Building a superpotential for a charge with two screening lengths in two dimensions, one function at a time

In the continuum in two dimensions, H = −½∇² + V(r) in atomic units, with V(r) = −(4e^(−r) + 2e^(−4r))/r. Bound the lowest level E with m = 0 by factorizing H. Errors are relative to the binding energy.

Bounds are rounded outwards (lower ones down, upper ones up). Errors come from the printed numbers, unless stated otherwise.

For m = 0 and any φ(r), let A = d/dr − 1/(2r) + φ. On reduced radial functions H = ½A†A + L, where L = V + ½(φ′ + φ/r − φ²), so E ≥ inf L (Barta), as A†A ≥ 0. If the solution of Au = 0 has a finite norm and energy, it gives the upper bound ⟨L⟩. Maximizing inf L is a convex problem. Of 27 candidate terms, each step adds the one that does best and can be rounded and proved in interval arithmetic, with near ties going to the shorter formula. A few of the others, picked by rank, are compared with it, using unrounded and uncertified optima. The tables give each step's bounds, L at a few radii, and the time to round and prove the lower bound. Errors are measured from the middle of the node count's interval.

1. Alone, a constant leaves an error of 17%. Using 1/(0.2 + r) instead would make it 2.3 times as large, and using e^(−5r) instead would make it 2.7 times as large. With φ = 12, L = 6/r − 72 − 4e^(−r)/r − 2e^(−4r)/r ≥ −72, tightest at r = ∞. Here u = √r exp(−12r).
2. Adding 1/(0.2 + r) removes 89% of the error. That gain would be 97% as large with e^(−5r), under 1% with r/(0.04 + r²) and under 1% with 1/r. With φ = 11.17 + 0.2/(0.2 + r), L = 5.585/r − 62.38445 + 0.1/(r(0.2 + r)) − 2.234/(0.2 + r) − 0.12/(0.2 + r)² − 4e^(−r)/r − 2e^(−4r)/r ≥ −62.5, tightest at r ≈ 0.042 and ∞. Here u = √r (0.2 + r)^(−0.2) exp(−11.17r).
3. Adding e^(−10r) removes 97% of the error. That gain would be 99.7% as large with r e^(−5r), 87% with r e^(−25r²) and under 1% with 1/√r. With φ = 11.076 + 0.309/(0.2 + r) − 0.617e^(−10r), L = 5.538/r − 61.338888 + 0.1545/(r(0.2 + r)) − 3.422484/(0.2 + r) − 0.2022405/(0.2 + r)² − 4e^(−r)/r − 2e^(−4r)/r − 0.3085e^(−10r)/r + 9.918892e^(−10r) + 0.190653e^(−10r)/(0.2 + r) − 0.1903445e^(−20r) ≥ −61.343, tightest at r ≈ 0.10 and ∞.
4. Adding r/√(0.01 + r²) removes 50% of the error. That gain would be 49% as large with r e^(−50r). With φ = 11.18 + 0.32/(0.2 + r) − 0.78e^(−10r) − 0.111r/√(0.01 + r²), φ′ = −8/(1 + 5r)² + 7.8e^(−10r) − 1.11/(1 + 100r²)^(3/2) and L ≥ −61.326, tightest at r ≈ 0.026 and 0.14.

A validated node count gives −61.3091561 < E < −61.3091560.
step | lower | error | upper | error | L(0.004) | L(0.029) | L(0.071) | L(0.14) | L(0.3) | time
1 | −72 | 17% | −61.3028 | 0.010% | −60.1 | −60.5 | −61.2 | −62.1 | −63.9 | 10 ms
2 | −62.5 | 1.9% | −61.3064 | 0.0045% | −45.5 | −62.2 | −62.1 | −61.0 | −59.9 | 70 ms
3 | −61.343 | 0.055% | −61.309098 | 0.000095% | −61.058 | −61.333 | −61.333 | −61.321 | −60.927 | 0.2 s
4 | −61.326 | 0.027% | −61.309131 | 0.000041% | −61.313 | −61.324 | −61.309 | −61.325 | −61.052 | 0.3 s

Refitting without one term multiplies the final unrounded error by 130 (a constant), 56 (1/(0.2 + r)), 8.3 (e^(−10r)) and 2.0 (r/√(0.01 + r²)).